Ground-state bootstrap of a triangle of double wells

On the whole of ℝ³, with ħ = 1, H = ½(p_x² + p_y² + p_z²) + V and
  V = −(x² + y² + z²) + 0.5(x⁴ + y⁴ + z⁴) − 0.5(xy + xz + yz).
Bound the ground energy E₀ on both sides.

Bounds, including derived ones, are rounded outwards (lower ones down, upper ones up). Widths and growth factors come from the printed numbers, and keep two significant digits.

Expanded, V = 0.5x⁴ + 0.5y⁴ + 0.5z⁴ − x² − 0.5xy − 0.5xz − y² − 0.5yz − z². The ground state is invariant under (x, y, z) → (−x, −y, −z), (y, z) → (z, y) and (x, y) → (y, x). The partial derivatives of V are
  V_x = 2x³ − 2x − 0.5y − 0.5z
  V_y = 2y³ − 0.5x − 2y − 0.5z
  V_z = 2z³ − 0.5x − 0.5y − 2z
Stationarity, ⟨[H, O]⟩ = 0, gives
  O = xp_x: ⟨p_x²⟩ = 2⟨x⁴⟩ − 2⟨x²⟩ − 0.5⟨xy⟩ − 0.5⟨xz⟩
So E₀ = ⟨ε⟩, with ε = 1.5x⁴ + 1.5y⁴ + 1.5z⁴ − 2x² − xy − xz − 2y² − yz − 2z².

Every state has ⟨O†O⟩ ≥ 0, and the ground state also has ⟨O†[H, O]⟩ ≥ 0, as O cannot lower its energy. For O = ∂_x + W, with a polynomial W, these are ⟨P⟩ ≥ 0 and ⟨N⟩ ≥ 0, where
  P = xV_x + W² − W_x, N = ½V_xx − 2WV_x + 0.5|∇W|², and likewise in the other variables.

From below:
  O = ∂_x + 0.9x − 0.4y − 0.4z: P₁ = 2x⁴ − 1.19x² − 1.22xy − 1.22xz + 0.16y² + 0.32yz + 0.16z² − 0.9
  O = ∂_y − 0.4x + 0.9y − 0.4z: P₂ = 2y⁴ + 0.16x² − 1.22xy + 0.32xz − 1.19y² − 1.22yz + 0.16z² − 0.9
  O = ∂_z − 0.4x − 0.4y + 0.9z: P₃ = 2z⁴ + 0.16x² + 0.32xy − 1.22xz + 0.16y² − 1.22yz − 1.19z² − 0.9
  ε − 0.5P₁ − 0.5P₂ − 0.5P₃ = 0.5x⁴ + 0.5y⁴ + 0.5z⁴ − 1.565x² + 0.06xy + 0.06xz − 1.565y² + 0.06yz − 1.565z² + 1.35
This equals −2.5 + vᵀGv, where the positive pivots of G's Gaussian elimination show that it is a sum of squares:
  v = (z², yz, y², xz, xy, x², 1), G = [0.5, 0, −0.005, 0, −0.0093, −0.005, −0.7825; 0, 0.01, 0, 0.0093, 0.00928, −0.0093, 0.03; −0.005, 0, 0.5, −0.00928, 0, −0.005, −0.7825; 0, 0.0093, −0.00928, 0.01, 0.0093, 0, 0.03; −0.0093, 0.00928, 0, 0.0093, 0.01, 0, 0.03; −0.005, −0.0093, −0.005, 0, 0, 0.5, −0.7825; −0.7825, 0.03, −0.7825, 0.03, 0.03, −0.7825, 3.85], pivots ≈ 0.50, 0.010, 0.50, 0.0012, 8.4×10⁻⁴, 0.41, 0.077
Hence E₀ ≥ −2.5.

From above:
  O = ∂_x + 2x − 0.1y − 0.1z: N₄ = −8x⁴ + 0.4x³y + 0.4x³z + 11x² + 1.6xy + 1.6xz − 0.1y² − 0.2yz − 0.1z² + 1.01
  O = ∂_y − 0.1x + 2y − 0.1z: N₅ = 0.4xy³ − 8y⁴ + 0.4y³z − 0.1x² + 1.6xy − 0.2xz + 11y² + 1.6yz − 0.1z² + 1.01
  O = ∂_z − 0.1x − 0.1y + 2z: N₆ = 0.4xz³ + 0.4yz³ − 8z⁴ − 0.1x² − 0.2xy + 1.6xz − 0.1y² + 1.6yz + 11z² + 1.01
  −ε − 0.21N₄ − 0.21N₅ − 0.21N₆ = 0.18x⁴ − 0.084x³y − 0.084x³z − 0.084xy³ − 0.084xz³ + 0.18y⁴ − 0.084y³z − 0.084yz³ + 0.18z⁴ − 0.268x² + 0.37xy + 0.37xz − 0.268y² + 0.37yz − 0.268z² − 0.6363
This equals −1.2 + Σ vᵀGv:
  v = (z², yz, y², xz, xy, x², 1), G = [0.18, −0.042, −0.033, −0.042, −0.061, −0.036, −0.141; −0.042, 0.066, −0.042, 0.061, 0.061, −0.06, 0.1787; −0.033, −0.042, 0.18, −0.061, −0.042, −0.036, −0.141; −0.042, 0.061, −0.061, 0.072, 0.06, −0.042, 0.185; −0.061, 0.061, −0.042, 0.06, 0.072, −0.042, 0.185; −0.036, −0.06, −0.036, −0.042, −0.042, 0.18, −0.134; −0.141, 0.1787, −0.141, 0.185, 0.185, −0.134, 0.5637], pivots ≈ 0.18, 0.056, 0.13, 0.011, 0.011, 6.3×10⁻⁴, 0.036
  v = (z, y), G = [0.014, 0.0063; 0.0063, 0.014], pivots ≈ 0.014, 0.011
Hence E₀ ≤ 1.2.

Give weight 1 to x, y and z and weight 2 to each momentum. Both conditions, for all O up to a total weight, and stationarity, for products of two such O, form a semidefinite program in the moments. Its least and greatest ⟨H⟩ bound E₀, and its duals are checked exactly. The width between the bounds is relative to the zero-point energy, E₀ − min V ≈ 3.28.

constraints | free moments | lower | upper | width | seconds
⟨V⟩ with position moments only | 6 | −3.3751 | none | — | 0.02
weight 2, without ⟨O†[H, O]⟩ ≥ 0 | 6 | −2.12 | none | — | 0.02
weight 2 (13 operators) | 6 | −2.12 | 1.07 | 0.97 | 0.04
weight 3 (32 operators) | 15 | −0.21 | 0.46 | 0.20 | 0.09
weight 4 (71 operators) | 29 | −0.0955 | 0.05 | 0.044 | 0.5
weight 5 (140 operators) | 54 | −0.09053 | −0.072 | 0.0056 | 3
weight 6 (259 operators) | 92 | −0.0904294 | −0.09028 | 4.6×10⁻⁵ | 29

Trial states give E₀ ≤ 0.03 (Hartree product) and E₀ ≤ −0.0904264 (24 oscillator states a variable). The bootstrap's upper bound passes the first at weight 5.

With constraints left out at weight 5, each bound's distance from the opposite end of the best interval, [−0.0904294, −0.0904264], grows by the factor in brackets:

restriction | lower | upper
momenta appear in no product | −0.27 (×1700) | 0.69 (×42)
no product of two momenta | −0.0940 (×34) | 0.03 (×6.5)
no O above weight 2 mixes three variables | −0.09064 (×2.1) | −0.051 (×2.1)
⟨O†[H, O]⟩ ≥ 0 only to weight 4, stationarity kept | −0.0955 (×49) | 0.05 (×7.6)
⟨O†O⟩ only to weight 4 | −0.09121 (×7.6) | −0.021 (×3.8)

The same constraints bound other means. The further columns are uncertified.

mean of | certified at weight 5 | a loose optimum at weight 2, without ⟨O†[H, O]⟩ ≥ 0 | Hartree product state
x² | [0.867, 0.888] | 1.509 | 0.96
xy | [0.525, 0.553] | 1.10 | 0.62
x⁴ | [1.487, 1.536] | 2.277 | 1.70
p_x² | [0.714, 0.744] | 0.43 | 0.86

The loose optimum has ⟨x⁴⟩/⟨x²⟩² = 1.00, as if |x| took a single value, while the true ratio is in [1.88, 2.05]. The variance of x is at least 0.867, so the dipole sum rule makes its polarizability at least 4 × 0.867² ≥ 3.006. The harmonic approximation min V + ½Σω, with min V ≈ −3.375 and ω ≈ 2.45, 2.74, 2.74, gives 0.59, which is provably too high.